Ground state of 10 particles with the Riesz repulsion 1/r² on a ring torus

10 identical classical particles lie on the torus (ρ − 2)² + z² = 1 (ρ is the distance from the z axis). Each of the 45 pairs adds v = 1/r², with r the straight-line distance. Enclose the lowest energy E₀ over all configurations.

Bounds are rounded outwards (lower ones down, upper ones up). Gaps come from the printed bounds.

The tangent in r² at r = 4.47 gives v ≥ 0.10009 − 0.0025048r² (rounded outwards). All points lie in a ball of squared radius 9, so Σ_pairs r² ≤ 900, and E₀ ≥ 2.24. A regular 10-gon at ρ = 3 has the distances 1.854, 3.527, 4.854, 5.706, 6. Unrounded, they give v = 0.291, 0.0804, 0.0424, 0.0307, 0.0278, so E₀ ≤ 4.584.

The best of 600 numerical descents (point group D5d), with its particles grouped by place on the meridian, and with distances and energies from the unrounded positions:
particles | ρ | z | azimuths φ (°) | nearest r | Σv within
5 | 2.665 | 0.747 | 0 72 144 216 288 | 2.224 | 0.70423
5 | 2.665 | −0.747 | 36 108 180 252 324 | 2.224 | 0.70423
Pairs between rows add 2.66562. The total, verified and rounded up, gives E₀ ≤ 4.07408.

Let K(x, x′) = Σ_m K_m(s, s′) cos m(φ − φ′), s being the place on the meridian. If each K_m is a positive semidefinite form in a few functions of s, then Σ_ij K, with i = j included, is a sum of squares. Subtracting it and sharing the one-body terms among the pairs gives E₀ ≥ 45 min [v − 2K(x, x′) + W(x) + W(x′)] with W = −K(x, x)/9. With functions adapted to the trial configuration above, a semidefinite program picks K at sampled positions, and the minimum is then bounded rigorously on small cells that cover all positions. Its dual, the relaxed optimum, is a pair distribution that no configuration need have. The table gives its (uncertified) particle count and mean z in zones cut midway between the rows above, omitting zones with under 0.01 and merging neighbours whose means nearly coincide. Gaps are relative to 10a|v′(a)| = 4.06, with a = 2.22 the median nearest distance.
functions for m = 0, 1, … | relaxed optimum | lower bound | gap | seconds
3 1 1 | 10 at 0.01 | 3.01 | 26% | 5.5
4 2 2 1 | 10 at ≈0 | 3.604 | 12% | 4.9
6 4 3 2 1 1 | 5 at 0.72, 5 at −0.72 | 4.0628 | 0.28% | 6.3
8 6 5 4 3 2 2 1 | 5 at 0.75, 5 at −0.75 | 4.07314 | 0.023% | 6.9

A harmonic costs nothing on a thin ring where its own sum vanishes. On the trial's first row of 5, the unrounded angles give Σ_ij cos m(φ − φ′) = 0, 0, 0, 0, 25, 0, 0 for m = 1 to 7. Most of the best kernel's gap of 0.00094 is lost in passing from sampled positions to whole cells.

In all, 4.07314 ≤ E₀ ≤ 4.07408, a gap of 0.023% against the tangent's 45%.